Casimir bounds for spins 3/2 on a centred cuboctahedron

All 13 sites have spin s = 3/2. H = Σ J Sᵢ·Sⱼ over 36 bonds:
J = 3 on the path 1–2–…–12, 1–3, 1–6, 1–7, 2–8, 2–9, 3–5, 4–9, 4–10, 5–11, 6–11, 7–12, 8–12, 10–12
J = −1 on 1–13, 2–13, 3–13, 4–13, 5–13, 6–13, 7–13, 8–13, 9–13, 10–13, 11–13, 12–13
Bound E₀, the lowest of its 6.7×10⁷ energies, by splitting H into solvable pieces.

Bounds are rounded outwards (lower ones down, upper ones up). Gaps, the slack and its shares come from the printed numbers.

If H is a sum of pieces, E₀ is at least the sum of their lowest eigenvalues. S(A) sums the spins on the sites A, so S(A)² = Σ s(s+1) + 2Σ Sᵢ·Sⱼ. Two such spins of sizes a and b, coupled to c (written a ⊗ b → c), have S(A)·S(B) = [c(c+1) − a(a+1) − b(b+1)]/2. Images are under the 48 symmetries generated by (1 2)(4 5)(6 9)(7 8)(10 11), (2 3)(4 9)(5 8)(6 7)(11 12) and (1 6 11 10 9 2)(3 7 5 12 4 8).

Minimizing each bond, E₀ ≥ −24×3×(3/2)×(3/2 + 1) − 12×(3/2)×(3/2) = −297. That would need S₁·S(2,3,6,7) = −4×3.75 = −15, below its minimum −10.5.

A star is a site with some of its neighbours. A linear program shares the couplings among stars:
  1.5 S₁·S(2,3,6,7) ≥ −1.5×(3/2)×(6 + 1) = −15.75 [12 images]
  −S₁·S₁₃ ≥ −(3/2)×(3/2) = −2.25 [12 images]
Pairs in several pieces get their full J: 2×1.5 = 3 on 1–2 (and pairs equivalent by symmetry). So E₀ ≥ −12×15.75 − 12×2.25 = −216. No weights do better: ⟨Sᵢ·Sⱼ⟩ = −2.625 on 1–2; 2.25 on 1–13 (and images) obeys all such inequalities at this energy. But it makes S(1,2,3)² = 11.25 + 2×(−3×2.625) = −4.5, below its minimum 0.75.

Adding triangles and tetrahedra:
  1.5 S(1,2,3)² ≥ 1.5×(1/2)×(3/2) = 1.125 [8 images]
  −S₁·S₁₃ ≥ −(3/2)×(3/2) = −2.25 [12 images]
Subtract the squares' s(s+1) terms, 36×3.75 = 135. So E₀ ≥ 8×1.125 − 12×2.25 − 135 = −153. Bicliques such as S(1,13)·S(2,3,6,7) gain nothing.

S(A)², S(B)² and S(A)·S(B) commute, so mixed pieces are solvable too, bonded or not:
  −(30/167) S(1,2,3)·S(4,9,10) + (25/334) S(1,2,3)² + (25/334) S(4,9,10)² is least at 9/2 ⊗ 9/2 → 9: −(30/167)×(81/4) + (25/334)×(99/4) + (25/334)×(99/4) = 45/668 [12 images]
  −(15/167) S(1,13)·S(4,5,8,9) + (15/668) S(1,13)² + (15/334) S(4,5,8,9)² is least at 3 ⊗ 3 → 6: −(15/167)×9 + (15/668)×12 + (15/334)×12 = 0 [24 images]
  (160/167) S₁·S(2,3,6,7) + (30/167) S(2,3,6,7)² is least at 3/2 ⊗ 4 → 5/2: (160/167)×(−15/2) + (30/167)×20 = −600/167 [12 images]
  −(31/167) S₁₃·S(1,2,3) + (31/334) S(1,2,3)² is least at 3/2 ⊗ 3/2 → 3: −(31/167)×(9/4) + (31/334)×(15/4) = −93/1336 [8 images]
Pairs in several pieces get their full J: 2×160/167 + 60/167 + 31/167 + 3×25/167 + 3×15/167 − 30/167 = 3 on 1–2; 60/167 + 2×15/167 − 2×15/167 − 2×30/167 = 0 on 1–4; 2×60/167 − 4×15/167 − 2×30/167 = 0 on 1–5; 4×15/167 − 2×30/167 = 0 on 1–10; 2×15/334 − 8×15/167 − 2×31/167 = −1 on 1–13 (and pairs equivalent by symmetry). Subtract the squares' s(s+1) terms, (3612/167)×(15/4) = 13545/167. So E₀ ≥ 12×45/668 − 12×600/167 − 8×93/1336 − 13545/167 = −20703/167.

Any state's mean energy bounds E₀ from above. A collinear state with 2, 5, 7, 10 down frustrates 1–3, 1–6, 2–13, 3–4, 4–9, 5–13, 6–11, 7–13, 8–9, 8–12, 10–13, 11–12 and gives −16×6.75 − 8×2.25 + 4×2.25 + 8×6.75 = −63. In a coupled state Sᵢ acts as gᵢS(A) (projection theorem), with g = 1 at first. Joining A to B adds the energy K times the product S(A)·S(B), where K = Σ J gᵢgⱼ over the bonds between them:
  Align S(1,5) to 3: g = 1/2.
  Align S(2,4,7,11) to 6: g = 1/4.
  Align S(3,6) to 3: g = 1/2.
  Align S(8,10) to 3: g = 1/2.
  Align S(9,12) to 3: g = 1/2.
  S(1,5) with S(3,6), 3 ⊗ 3 → 3: product (12 − 12 − 12)/2 = −6, K = 4×3×(1/2)×(1/2) = 3, energy −18; g scales by 1/2 and 1/2.
  S(8,10) with S(9,12), 3 ⊗ 3 → 3: product (12 − 12 − 12)/2 = −6, K = 4×3×(1/2)×(1/2) = 3, energy −18; g scales by 1/2 and 1/2.
  S(1,3,5,6) with S(8,9,10,12), 3 ⊗ 3 → 6: product (42 − 12 − 12)/2 = 9, K = 0, energy 0; g scales by 1/2 and 1/2.
  S(1,3,5,6,8,9,10,12) with S(2,4,7,11), 6 ⊗ 6 → 0: product (0 − 42 − 42)/2 = −42, K = 16×3×(1/8)×(1/4) = 1.5, energy −63.
So E₀ ≤ −2×18 − 63 = −99, with S = 3/2 carried by S₁₃.

method | certified E₀ | relative gap to −104.73
36 bonds | ≥ −297.00 | 184%
+ 4395 stars | ≥ −216.00 | 106%
+ 40 triangles and tetrahedra | ≥ −153.00 | 46%
+ 150 bicliques | ≥ −153.00 | 46%
56 pieces as above | ≥ −123.98 | 18%
SDP, ⟨O†O⟩ ≥ 0 for O linear in the spins (5 moments, <0.1 s) | ≥ −136.26 | 30%
SDP, O quadratic (101 moments, 0.1 s) | ≥ −113.72 | 8.6%
collinear | ≤ −63.00 | 40%
coupled | ≤ −99.00 | 5.5%
matrix-product state (80 multiplets kept, S = 5/2, 4 s) | ≤ −104.73 | 0

Uncertified ⟨Sᵢ·Sⱼ⟩, averaged over images, in the matrix-product state (coupled state in brackets): −1.43 (−1.38) on 1–2, 0.12 (0.00) on 1–13. The last split's slack, −104.73 + 123.98 = 19.25, divides among its pieces by how far their means in that state (from unrounded correlations) exceed their minima:
piece | mean | minimum | share with images
(160/167) S₁·S(2,3,6,7) + (30/167) S(2,3,6,7)² | −3.06 | −600/167 | 33%
−(30/167) S(1,2,3)·S(4,9,10) + (25/334) S(1,2,3)² + (25/334) S(4,9,10)² | 0.524 | 45/668 | 28%
−(15/167) S(1,13)·S(4,5,8,9) + (15/668) S(1,13)² + (15/334) S(4,5,8,9)² | 0.224 | 0 | 28%
−(31/167) S₁₃·S(1,2,3) + (31/334) S(1,2,3)² | 0.18 | −93/1336 | 10%
Rounding makes the shares total 99%.